Five spins coupled to three boson modes

X and Z are Pauli matrices, a string is a product of them, and a₁, a₂ and a₃ annihilate bosons. Enclose the lowest eigenvalue E₀ of
  (a) H = Z₁Z₂ + Z₃Z₄ − 2X₁ − X₂ − X₃ − 3X₄ − 2X₅ + 4a₁†a₁ + (a₁ + a₁†)(Z₁ + 2Z₂ + Z₃ + Z₅) + 2a₂†a₂ + (a₂ + a₂†)(−Z₁ + Z₃) + 2a₃†a₃ + (a₃ + a₃†)(Z₁ + Z₃ + 2Z₄)
  (b) H = −2Z₁Z₂ − 2Z₃Z₄ − 4X₁ − 2X₂ − X₃ − 3X₄ − X₅ + 4a₁†a₁ + (a₁ + a₁†)(2Z₁ + 2Z₂ + Z₃ + Z₅) + a₂†a₂ + (a₂ + a₂†)(2Z₁ + Z₃) + a₃†a₃ + (a₃ + a₃†)(Z₁ + Z₃ + Z₄)
  (c) H = Z₁Z₂ − Z₃Z₄ − X₁ − 3X₂ − 3X₃ − 2X₄ − 4X₅ + 2a₁†a₁ + (a₁ + a₁†)(Z₁ + Z₂ + 2Z₃ + Z₅) + a₂†a₂ + (a₂ + a₂†)(−Z₁ + Z₃) + 4a₃†a₃ + (a₃ + a₃†)(Z₁ + 2Z₃ + 2Z₄)

Bounds are rounded outwards (lower ones down, upper ones up). Percentages come from the rounded numbers as printed.

(a) A mode of frequency ω that couples to a spin operator Q has ωa†a + (a + a†)Q = ω(a + Q/ω)†(a + Q/ω) − Q²/ω. The first term is nonnegative, and is dropped. Here Q²/ω is
  (Z₁ + 2Z₂ + Z₃ + Z₅)²/4 = 7/4 + Z₁Z₂ + (1/2)Z₁Z₃ + (1/2)Z₁Z₅ + Z₂Z₃ + Z₂Z₅ + (1/2)Z₃Z₅, for a₁
  (−Z₁ + Z₃)²/2 = 1 − Z₁Z₃, for a₂
  (Z₁ + Z₃ + 2Z₄)²/2 = 3 + Z₁Z₃ + 2Z₁Z₄ + 2Z₃Z₄, for a₃
so H ≥ −23/4 + K, with K = −Z₃Z₄ − 2X₁ − X₂ − X₃ − 3X₄ − 2X₅ − (1/2)Z₁Z₃ − (1/2)Z₁Z₅ − Z₂Z₃ − Z₂Z₅ − (1/2)Z₃Z₅ − 2Z₁Z₄. On any set of mutually anticommuting strings P, Σ⟨P⟩² ≤ 1, because the operator Σ⟨P⟩P has the mean Σ⟨P⟩² and squares to that same number. These inequalities can be added with weights. The weighted sets
  2 × {X₁, Z₁Z₃}
  3 × {X₂, Z₂Z₃}
  1 × {X₃, Z₂Z₃}
  2 × {X₁, Z₁Z₄}
  6 × {X₄, Z₁Z₄}
  2 × {Z₃Z₄, X₃}
  2 × {Z₃Z₄, X₄}
  2 × {X₁, Z₁Z₅}
  4 × {X₅, Z₂Z₅}
  2 × {X₅, Z₃Z₅}
add up to 4⟨Z₃Z₄⟩² + 6⟨X₁⟩² + 3⟨X₂⟩² + 3⟨X₃⟩² + 8⟨X₄⟩² + 6⟨X₅⟩² + 2⟨Z₁Z₃⟩² + 2⟨Z₁Z₅⟩² + 4⟨Z₂Z₃⟩² + 4⟨Z₂Z₅⟩² + 2⟨Z₃Z₅⟩² + 8⟨Z₁Z₄⟩² ≤ 26. By Cauchy–Schwarz, with each squared coupling divided by its coefficient in that sum,
  ⟨K⟩² ≤ 26·(1/4 + 4/6 + 1/3 + 1/3 + 9/8 + 4/6 + (1/4)/2 + (1/4)/2 + 1/4 + 1/4 + (1/4)/2 + 4/8) = 247/2,
so E₀ ≥ −23/4 − √494/2 ≥ −16.8631.

For an upper bound, give the spins (⟨Z⟩, ⟨X⟩) = (−0.96, 0.28), (−0.96, 0.28), (−0.96, 0.28), (−0.96, 0.28), (−0.8, 0.6), so that ⟨Q⟩ is −4.64 for a₁, 0 for a₂ and −3.84 for a₃. A coherent state with a = −⟨Q⟩/ω adds −⟨Q⟩²/ω, and ⟨H⟩ = (−0.96)·(−0.96) + (−0.96)·(−0.96) − 2·0.28 − 0.28 − 0.28 − 3·0.28 − 2·0.6 − 0.25·21.5296 − 0.5·14.7456 = −14.072.

Hence −16.8631 ≤ E₀ ≤ −14.072, a gap of 20% of the trial energy's depth below the mean over all spin states with no bosons (at 0).

(b) Here Q²/ω is
  (2Z₁ + 2Z₂ + Z₃ + Z₅)²/4 = 5/2 + 2Z₁Z₂ + Z₁Z₃ + Z₁Z₅ + Z₂Z₃ + Z₂Z₅ + (1/2)Z₃Z₅, for a₁
  (2Z₁ + Z₃)²/1 = 5 + 4Z₁Z₃, for a₂
  (Z₁ + Z₃ + Z₄)²/1 = 3 + 2Z₁Z₃ + 2Z₁Z₄ + 2Z₃Z₄, for a₃
so H ≥ −21/2 + K, with K = −4Z₁Z₂ − 4Z₃Z₄ − 4X₁ − 2X₂ − X₃ − 3X₄ − X₅ − 7Z₁Z₃ − Z₁Z₅ − Z₂Z₃ − Z₂Z₅ − (1/2)Z₃Z₅ − 2Z₁Z₄. The weighted sets
  3 × {Z₁Z₂, X₁}
  5 × {Z₁Z₂, X₂}
  12 × {X₁, Z₁Z₃}
  2 × {X₃, Z₁Z₃}
  2 × {X₂, Z₂Z₃}
  4 × {X₄, Z₁Z₄}
  1 × {Z₃Z₄, X₃}
  7 × {Z₃Z₄, X₄}
  2 × {X₅, Z₁Z₅}
  2 × {X₅, Z₂Z₅}
  1 × {X₃, Z₃Z₅}
add up to 8⟨Z₁Z₂⟩² + 8⟨Z₃Z₄⟩² + 15⟨X₁⟩² + 7⟨X₂⟩² + 4⟨X₃⟩² + 11⟨X₄⟩² + 4⟨X₅⟩² + 14⟨Z₁Z₃⟩² + 2⟨Z₁Z₅⟩² + 2⟨Z₂Z₃⟩² + 2⟨Z₂Z₅⟩² + ⟨Z₃Z₅⟩² + 4⟨Z₁Z₄⟩² ≤ 41. By Cauchy–Schwarz,
  ⟨K⟩² ≤ 41·(16/8 + 16/8 + 16/15 + 4/7 + 1/4 + 9/11 + 1/4 + 49/14 + 1/2 + 1/2 + 1/2 + (1/4)/1 + 4/4) = 2501533/4620,
so E₀ ≥ −33.7693.

For an upper bound, give the spins (⟨Z⟩, ⟨X⟩) = (−0.96, 0.28), (−0.96, 0.28), (−1, 0), (−0.96, 0.28), (−0.96, 0.28), so that ⟨Q⟩ is −5.8 for a₁, −2.92 for a₂ and −2.92 for a₃. Then ⟨H⟩ = −2·(−0.96)·(−0.96) − 2·(−1)·(−0.96) − 4·0.28 − 2·0.28 − 3·0.28 − 0.28 − 0.25·33.64 − 8.5264 − 8.5264 = −32.026.

Hence −33.7693 ≤ E₀ ≤ −32.026, a gap of 5.4% of the trial energy's depth below the mean over all spin states with no bosons (at 0).

(c) Here Q²/ω is
  (Z₁ + Z₂ + 2Z₃ + Z₅)²/2 = 7/2 + Z₁Z₂ + 2Z₁Z₃ + Z₁Z₅ + 2Z₂Z₃ + Z₂Z₅ + 2Z₃Z₅, for a₁
  (−Z₁ + Z₃)²/1 = 2 − 2Z₁Z₃, for a₂
  (Z₁ + 2Z₃ + 2Z₄)²/4 = 9/4 + Z₁Z₃ + Z₁Z₄ + 2Z₃Z₄, for a₃
so H ≥ −31/4 + K, with K = −3Z₃Z₄ − X₁ − 3X₂ − 3X₃ − 2X₄ − 4X₅ − Z₁Z₅ − 2Z₂Z₃ − Z₂Z₅ − 2Z₃Z₅ − Z₁Z₃ − Z₁Z₄. The weighted sets
  3 × {X₁, Z₁Z₃}
  6 × {X₂, Z₂Z₃}
  3 × {X₄, Z₁Z₄}
  7 × {Z₃Z₄, X₃}
  2 × {Z₃Z₄, X₄}
  3 × {X₅, Z₁Z₅}
  2 × {X₂, Z₂Z₅}
  1 × {X₅, Z₂Z₅}
  6 × {X₅, Z₃Z₅}
add up to 9⟨Z₃Z₄⟩² + 3⟨X₁⟩² + 8⟨X₂⟩² + 7⟨X₃⟩² + 5⟨X₄⟩² + 10⟨X₅⟩² + 3⟨Z₁Z₅⟩² + 6⟨Z₂Z₃⟩² + 3⟨Z₂Z₅⟩² + 6⟨Z₃Z₅⟩² + 3⟨Z₁Z₃⟩² + 3⟨Z₁Z₄⟩² ≤ 33. By Cauchy–Schwarz,
  ⟨K⟩² ≤ 33·(9/9 + 1/3 + 9/8 + 9/7 + 4/5 + 16/10 + 1/3 + 4/6 + 1/3 + 4/6 + 1/3 + 1/3) = 81411/280,
so E₀ ≥ −24.8015.

For an upper bound, give the spins (⟨Z⟩, ⟨X⟩) = (−0.96, 0.28), (−0.8, 0.6), (−0.96, 0.28), (−0.96, 0.28), (−0.8, 0.6), so that ⟨Q⟩ is −4.48 for a₁, 0 for a₂ and −4.8 for a₃. Then ⟨H⟩ = (−0.96)·(−0.8) − (−0.96)·(−0.96) − 0.28 − 3·0.6 − 3·0.28 − 2·0.28 − 4·0.6 − 0.5·20.0704 − 0.25·23.04 = −21.8288.

Hence −24.8015 ≤ E₀ ≤ −21.8288, a gap of 14% of the trial energy's depth below the mean over all spin states with no bosons (at 0).